The first gap of a non-separable three-dimensional optical lattice, without searching the zone

An atom in the infinite continuum has H = −(∂x² + ∂y² + 0.75∂z²) + V, of period 2π in each coordinate, with

V = −C₁ − 0.8 C₂ − C₃ + 0.1 C₄ − 0.4 C₅ − 0.3 C₆
C₁ = cos x
C₂ = cos y
C₃ = cos z
C₄ = cos 2y
C₅ = cos 2x cos z
C₆ = cos y cos 2z

All quantities are dimensionless, and Eₙ(k) is the nth Bloch level. Bound Δ = min E₂(k) − max E₁(k).

Bounds are rounded outwards (lower ones down, upper ones up). Percentages and bounds on Δ come from the printed numbers.

First compare with separable potentials. For factors in [−1, 1], a product falls short of 1 by at most the sum of their shortfalls, and is at most the mean of their squares. Both bounds are exact at the origin:

−1 + cos 2x + cos z ≤ C₅ ≤ 1/2 + (1/4) cos 4x + (1/4) cos 2z
−1 + cos y + cos 2z ≤ C₆ ≤ 1/2 + (1/4) cos 2y + (1/4) cos 4z
V ≥ V₋ = −0.35 − cos x − 0.1 cos 4x − 0.8 cos y + 0.025 cos 2y − cos z − 0.1 cos 2z − 0.075 cos 4z
V ≤ V₊ = 0.7 − cos x − 0.4 cos 2x − 1.1 cos y + 0.1 cos 2y − 1.4 cos z − 0.3 cos 2z

Their bands are sums of one-dimensional bands, whose edges are periodic or antiperiodic levels. Leaving out the constants:

axis | V₋: band 1 starts above | V₋: band 2 starts above | V₊: band 1 ends below
x | −0.380 | 0.595 | −0.448
y | −0.259 | 0.548 | −0.394
z | −0.472 | 0.503 | −0.828

So E₁ ≤ 0.7 − 0.448 − 0.394 − 0.828 = −0.97 and, exciting along y, E₂ ≥ −0.35 − 0.38 + 0.548 − 0.472 = −0.654. That proves Δ ≥ 0.316.

Next put walls at x, y, z = ±π. Every Bloch state is allowed by free (Neumann) walls, and every state within hard (Dirichlet) walls obeys any Bloch condition. So at all k, E₂ is at least the second free level N₂, and E₁ at most the first hard level D₁. The box's states separate by parity. Term by term V ≥ −(1×1 + 0.8×1 + 1×1 + 0.1×1 + 0.4×1 + 0.3×1) = −3.6, and subdividing the cell proves V ≥ v = −3.41.

The factor cosⁿ(x/2) vanishes on the walls, and has ⟨−∂x²⟩ = n²/(8n − 4) and ⟨cos hx⟩ = n!²/[(n − h)!(n + h)!]. The product with n = 3, 2 and 3 has kinetic energy 9/20 + 1/3 + 27/80, and ⟨C₁⟩ = 3/4, ⟨C₂⟩ = 2/3, ⟨C₃⟩ = 3/4, ⟨C₄⟩ = 1/6, ⟨C₅⟩ = 9/40 and ⟨C₆⟩ = 1/5. So D₁ ≤ −1.045, which with the bound from V₋ gives Δ ≥ 0.391.

N₂ is the least of the second all-even free level and the other parities' lowest ones.

In large bases of sines and cosines, Ritz's method and a Schur complement, with V ≥ −3.41 on the omitted functions, give:

walls | first function | its energy | lowest level | second level
free | 1 | 0 | [−1.182, −1.181] | [0.350, 0.351]
free | sin(z/2) | 0.6875 | [−0.114, −0.113] | –
free | sin(y/2) | 0.65 | [−0.34101, −0.34100] | –
free | sin(x/2) | 0.75 | [−0.086, −0.085] | –
free | sin(y/2) sin(z/2) | 1.3375 | [0.595, 0.596] | –
free | sin(x/2) sin(z/2) | 1.4375 | [0.845, 0.846] | –
free | sin(x/2) sin(y/2) | 1.4 | [0.747, 0.748] | –
free | sin(x/2) sin(y/2) sin(z/2) | 2.0875 | [1.562, 1.563] | –
hard | cos(x/2) cos(y/2) cos(z/2) | −0.7125 | [−1.10769, −1.10768] | –

So N₂ ≥ −0.34101, from the sin(y/2) level, D₁ ≤ −1.10768, and Δ ≥ 0.76667. Conversely, E₂ ≤ −0.34100 at k = (0, 1/2, 0) and E₁ ≥ −1.10769 at (1/2, 1/2, 1/2), so Δ ≤ 0.76669. Reflected in the walls, a box's states are Bloch states, and here the walls lose nothing within the precision. Smaller bases, with at least one function for each level, fall short of that upper bound on Δ as follows.

kinetic energy up to | free functions | N₂ ≥ | D₁ ≤ | Δ ≥ | relative shortfall | time
1 | 13 | −2.51 | −0.71 | −1.80 | 335% | 34 ms
2.5 | 36 | −1.19 | −0.86 | −0.33 | 143% | 0.1 s
5 | 88 | −0.355 | −1.082 | 0.727 | 5.2% | 37 ms
10 | 213 | −0.34115 | −1.10693 | 0.76578 | 0.12% | 46 ms
20 | 548 | −0.34101 | −1.10767 | 0.76666 | 0.0039% | 0.1 s

Moving one pair of walls to 0 and 2π gives N₂ ≥ −1.158 and D₁ ≤ −0.03 for x; N₂ ≥ −1.141 and D₁ ≤ −0.305 for y; N₂ ≥ −1.174 and D₁ ≤ −0.023 for z. Each of these fails to separate the bands.